Two electrons in a quartic double well, in one dimension

Two electrons (ħ = m = 1) move in the continuum on the whole line, in the potential v(x) = 0.25x⁴ − 2x². They have the softened Coulomb repulsion w(r) = 0.5/√(r² + 0.25). E is the lowest singlet, and E′ the lowest triplet.

Bounds, including those on orbital energies and Onsager's cost, are rounded outwards (lower ones down, upper ones up). Tabulated gaps come from the printed numbers.

Cutting the line at ±4 with Neumann conditions can only lower E, and v ≥ 32.000 outside. With one or two electrons out there, their repulsion dropped and the rest bounded as below, the energy is at least −2.662 + 32.000 = 29.338 or 2 × 32.000 = 64.000. So a lower bound for |x| < 4 holds on the whole line, up to 29.338.

Inside the cuts, orbitals 1 to 3 have energies of at least −2.662, −2.652, −0.511. Dropping w gives E ≥ −2 × 2.662 = −5.324.

Onsager: w is positive definite, so the two electrons with countercharges 0.8 and 0.8 at −1.75 and 1.75 have energy ≥ 0, self-terms included. In place of their repulsion, v gains 0.8w(|x + 1.75|) + 0.8w(|x − 1.75|), at a cost of ½(2 + 0.8² + 0.8²)w(0) + 0.64w(3.5) ≤ 1.731. The new levels inside the cuts give E ≥ −2 × 1.910 − 1.731 = −5.551, worse than dropping w.

A preliminary trial state gives E ≤ −5.17. Bazley's inequality w ≥ P[P(w + c)⁻¹P]⁻¹P − c holds for any projection P and shift c > 0. If P keeps the orbital products with energy under the cutoff −5.17 + c, all others stay at or above −5.17, and a finite matrix gives the bound. For the orbitals (1,1) alone, ⟨w⟩ ≈ 0.434 would become 1/0.2938 − 3 ≈ 0.404 at c = 3. The cutoff −2.17 keeps seven singlets and gives −5.175. The final trial state's main configurations in the first eight orbitals have these uncertified weights.
orbitals | energy | in that matrix's lowest state | in the final trial state
(1,1) | −2 × 2.662 = −5.324 | 0.5182 | 0.5181
(2,2) | −2 × 2.652 = −5.304 | 0.4816 | 0.4818
all others | – | 0.0002 | 0.0001

Rayleigh–Ritz with walls at ±4 gives upper bounds, and gaps are relative to w's effect, 0.149.
c | cutoff | Neumann states | lower | upper | gap | time
3 | −2.17 | 7 | −5.174728 | −5.174705 | 0.015% | 60 ms
7 | 1.83 | 18 | −5.1747231 | −5.1747177 | 0.0036% | 60 ms
15 | 9.83 | 47 | −5.1747230 | −5.1747178 | 0.0035% | 60 ms
At the fixed cutoff 1.83, c = 0.35 gives −5.1747252, c = 3.5 gives −5.1747233, c = 7 gives −5.1747231 and c = 7.7 gives only the omitted states' 1.83 − 7.7 = −5.87. Altogether −5.1747230 ≤ E ≤ −5.1747178. Even without w, the enclosures of the orbital energies would leave a gap of 4.8×10⁻⁶.

The same method encloses the other state.
state | bound without w (inside the cuts) | main orbitals and weight | lower | upper | minus E
lowest triplet | −5.314 | (1,2), over 99% | −5.1745513 | −5.1745460 | [0.0001665, 0.0001770]

Other repulsions give:
w | E | E′ − E
0.05/√(r² + 0.25) | [−5.30088, −5.30087] | [0.00158, 0.00160]
0.125/√(r² + 0.25) | [−5.27913, −5.27912] | [0.00065, 0.00068]
0.25/√(r² + 0.25) | [−5.24413, −5.24412] | [0.00033, 0.00036]
0.75/√(r² + 0.25) | [−5.10559, −5.10558] | [0.00010, 0.00012]